Making a bootstrap see the offset charge of a Cooper-pair box with Josephson energy −4 cos φ

An island has H = 4(n − g)² + V in units of e²/2C, with V = −4 cos φ and offset charge g = 0.25. The phase has period 2π, and n = −i d/dφ counts Cooper pairs, with no cut-off. Bound the ground energy E₀.

Bounds, including those on ε and the shift, are rounded outwards (lower ones down, upper ones up). Gaps and percentages come from the printed numbers.

The charging energy is 4n² − 2n + 0.25. With u = exp(iφ), n − g has the same commutators as n, so squares alone can't prove more than the ground energy at g = 0. But charges are integers, which makes P = n(n − 1) nonnegative.

The bound that ignores the offset is min ε, where ε is the local energy of any exp F at g = 0. Take
  F = 0.6 cos φ
  ∂F = −0.6 sin φ
  ε = −0.72 − 1.6 cos φ + 0.72 cos 2φ
A sum of squares proves ε ≥ −1.89, so E₀ ≥ −1.89. With more harmonics,
  F = 0.73 cos φ − 0.03 cos 2φ
  ε = −1.073 − 0.9048 cos φ + 0.5858 cos 2φ − 0.1752 cos 3φ + 0.0072 cos 4φ
Now ε ≥ −1.69, so E₀ ≥ −1.69. On the charge states −1, 0, 1, 2,
  H = [6.25, −2, 0, 0; −2, 0.25, −2, 0; 0, −2, 2.25, −2; 0, 0, −2, 12.25],
and the vector (0.26, 1, 0.59, 0.09) gives E₀ ≤ −1.4450.

Level L imposes ⟨O†O⟩ ≥ 0 on products of up to L of V's exponentials, or up to L − 1 and one charge, and ⟨O†PO⟩ ≥ 0 on products of up to L − 1. The duals are checked exactly. The gap is the distance to the best upper bound, relative to the shift E₀(g) − E₀(0) ≈ 0.0591.

L | free moments | lower bound without P | with P | gap | seconds
1 | 5 | −1.869 | −1.869 | 7.0 | 0.02
2 | 11 | −1.553 | −1.501 | 0.78 | 0.02
3 | 17 | −1.5196 | −1.4588 | 0.067 | 0.03
4 | 23 | −1.51462 | −1.45513 | 0.0046 | 0.04
5 | 29 | −1.514023 | −1.454871 | 2.4×10⁻⁴ | 0.07
6 | 35 | −1.5139631 | −1.45485772 | 1.1×10⁻⁵ | 0.09
7 | 41 | −1.51395745 | −1.454857110 | 4.7×10⁻⁷ | 0.1

A trial state with |n| ≤ 30 gives E₀ ≤ −1.454857082. At g = 0, the last bound without P and a similar trial state put E₀(0) in [−1.51395745, −1.513956885], so the shift lies in [0.059099775, 0.059100368]. At level 2 the heaviest term with P is about 1.5 O†PO, with O ≈ 1 − 0.2u − 0.2u⁻¹, rounded to tenths and without any smaller terms.

kept at level 4 (selected cases) | lower bound | part of the full gain
no P | −1.51462 | 0%
only ⟨P⟩ ≥ 0 | −1.51462 | 0%
⟨O†PO⟩ with up to one exponential | −1.47424 | 67.9%
⟨O†PO⟩ with up to two exponentials | −1.45786 | 95.4%
everything | −1.45513 | 100%

The last optimum without P has ⟨n⟩ = g and ⟨n(n − 1)⟩ = 0.046, so ⟨P⟩ ≥ 0 by itself doesn't exclude it.

As the offset varies:

g | E₀, from level 4 and a trial state
0.1 | [−1.50390, −1.50301]
0.2 | [−1.47416, −1.47361]
0.3 | [−1.43574, −1.43561]
0.4 | [−1.403405, −1.403376]
0.5 | [−1.390688, −1.390676]